A wire network of eight cells at flux 3/8 per square

· · 1 2 ·
· 3 1 · ·
4 5 6 7 8

Equal digits mark the unit squares of one cell, and thin wires follow the cells' outlines. With f = 3/8 flux quanta per square, bound the lowest eigenvalue λ of (−i d/ds − a)², where a is the vector potential along a wire and junctions are Kirchhoff. In a superconductor, λ sets the Little–Parks shift of Tc.

Bounds are rounded outwards (lower ones down, upper ones up). Percentages come from the printed bounds.

From the picture's lower left corner, the junctions are at A(3, 3), B(2, 2), C(3, 2), D(1, 1), E(2, 1), F(3, 1), G(4, 1), H(1, 0), I(2, 0), J(3, 0), K(4, 0). A ring of length P whose flux is δ from an integer costs at least (2πδ/P)². Share out each wire's kinetic energy among rings:

cells enclosed | wires | P | flux | level | share | share×level ≥
2 | AC AC′ | 4 | 3/8 | 9π²/256 | 1/4 | 0.0867
3 | BD BE DE | 4 | 3/8 | 9π²/256 | 1/4 | 0.0867
4 | DH DH′ | 4 | 3/8 | 9π²/256 | 1/4 | 0.0867
7 | FG FJ GK JK | 4 | 3/8 | 9π²/256 | 1/4 | 0.0867
8 | GK GK′ | 4 | 3/8 | 9π²/256 | 1/4 | 0.0867
7, 8 | FG FJ GK′ JK | 6 | 3/4 | π²/144 | 1/4 | 0.0171
1, 2, 6 | AB AC′ BE CF EI FJ IJ | 10 | 3/2 | π²/100 | 1/4 | 0.0246
1, 3, 5 | AB AC BD CF DH EF EI HI | 10 | 3/2 | π²/100 | 1/2 | 0.0493
1, 3, 6 | AB AC BD CF DE EI FJ IJ | 10 | 3/2 | π²/100 | 1/4 | 0.0246
4, 5, 6, 7 | DE DH′ EF FG GK HI IJ JK | 10 | 3/2 | π²/100 | 1/4 | 0.0246
5, 6, 7, 8 | DE DH EF FG GK′ HI IJ JK | 10 | 3/2 | π²/100 | 1/4 | 0.0246

No wire's shares may exceed 1 in all, and each wire collects share×level from every ring through it. The phase θ is for later.

wire | cells beside it | ℓ | θ = 2πf∫x dy | share used | cost per probability
AB | 1 | 2 | −3π/2 | 1 | 0.0246 + 0.0493 + 0.0246 = 0.0985
AC | 1, 2 | 1 | −9π/4 | 1 | 0.0867 + 0.0493 + 0.0246 = 0.1606
AC′ | 2 | 3 | −3π | 1/2 | 0.0867 + 0.0246 = 0.1113
BD | 3 | 2 | −3π/4 | 1 | 0.0867 + 0.0493 + 0.0246 = 0.1606
BE | 1, 3 | 1 | −3π/2 | 1/2 | 0.0867 + 0.0246 = 0.1113
CF | 1 | 1 | −9π/4 | 1 | 0.0246 + 0.0493 + 0.0246 = 0.0985
DE | 3, 5 | 1 | 0 | 1 | 0.0867 + 0.0246 + 0.0246 + 0.0246 = 0.1605
DH | 4, 5 | 1 | −3π/4 | 1 | 0.0867 + 0.0493 + 0.0246 = 0.1606
DH′ | 4 | 3 | 0 | 1/2 | 0.0867 + 0.0246 = 0.1113
EF | 1, 6 | 1 | 0 | 1 | 0.0493 + 0.0246 + 0.0246 = 0.0985
EI | 5, 6 | 1 | −3π/2 | 1 | 0.0246 + 0.0493 + 0.0246 = 0.0985
FG | 7 | 1 | 0 | 1 | 0.0867 + 0.0171 + 0.0246 + 0.0246 = 0.1530
FJ | 6, 7 | 1 | −9π/4 | 1 | 0.0867 + 0.0171 + 0.0246 + 0.0246 = 0.1530
GK | 7, 8 | 1 | −3π | 3/4 | 0.0867 + 0.0867 + 0.0246 = 0.1980
GK′ | 8 | 3 | −15π/4 | 3/4 | 0.0867 + 0.0171 + 0.0246 = 0.1284
HI | 5 | 1 | 0 | 1 | 0.0493 + 0.0246 + 0.0246 = 0.0985
IJ | 6 | 1 | 0 | 1 | 0.0246 + 0.0246 + 0.0246 + 0.0246 = 0.0984
JK | 7 | 1 | 0 | 1 | 0.0867 + 0.0171 + 0.0246 + 0.0246 = 0.1530

The cheapest wire bounds the whole, so λ ≥ 0.0984, set by IJ. From above, London's trial state has constant modulus. If its phase winds (1, 0, 0, 0, 1, 0, 1, 0) times around the cells, its loop currents 2πj obey Kirchhoff's equations, with lengths as resistances and winding − flux as the source:

6j₁ − j₂ − j₃ − j₆ = 1 − 3/4
−j₁ + 4j₂ = −3/8
−j₁ + 4j₃ − j₅ = −3/8
4j₄ − j₅ = −3/8
−j₃ − j₄ + 4j₅ − j₆ = 1 − 3/8
−j₁ − j₅ + 4j₆ − j₇ = −3/8
−j₆ + 4j₇ − j₈ = 1 − 3/8
−j₇ + 4j₈ = −3/8

Thus j ≈ (0.01167, −0.09083, −0.06136, −0.06428, 0.11789, −0.02780, 0.13425, −0.06019), and Σj×(right side) ≈ 0.27468. Times 4π², over the total length 26, this gives λ ≤ 0.4171. The windings (1, 0, 0, 0, 1, 0, 0, 0) give the next-lowest value, 0.4477.

Solving on each wire gives an exact count. The levels below k² number Σ⌊kℓ/π⌋ plus the negative pivots of the Hermitian matrix with diagonal Σ cot kℓ and off-diagonals −Σexp(iθ)/sin kℓ.

Here every kℓ is below π, so only the pivots count.

k | pivots, A to K | count
0.5575 | 1.99, 1.96, 1.85, 2.86, 3.67, 2.70, 1.78, 2.09, 1.93, 0.103, 0.054 | 0
0.5576 | 1.99, 1.96, 1.85, 2.86, 3.67, 2.70, 1.78, 2.09, 1.93, 0.080, −0.381 | 1

The count gives 0.31080 ≤ λ ≤ 0.31092. The rings reach 32% of that upper bound, and London's exceeds it by 34%.

The three methods at this and other fields:

flux f | rings' bound, best shares | λ | London's bound | windings
1/16 | 0.0171 | 0.0288 to 0.0289 | 0.0291 | (0, 0, 0, 0, 0, 0, 0, 0)
1/8 | 0.0609 | 0.112 to 0.113 | 0.117 | (0, 0, 0, 0, 0, 0, 0, 0)
3/16 | 0.0938 | 0.182 to 0.183 | 0.208 | (1, 0, 0, 0, 0, 0, 0, 0)
1/4 | 0.123 | 0.235 to 0.236 | 0.295 | (1, 0, 0, 0, 0, 0, 0, 0)
3/8 | 0.0986 | 0.31080 to 0.31092 | 0.418 | (1, 0, 0, 0, 1, 0, 1, 0)
1/2 | 0.154 | 0.389 to 0.390 | 0.514 | (1, 0, 1, 1, 0, 1, 0, 1)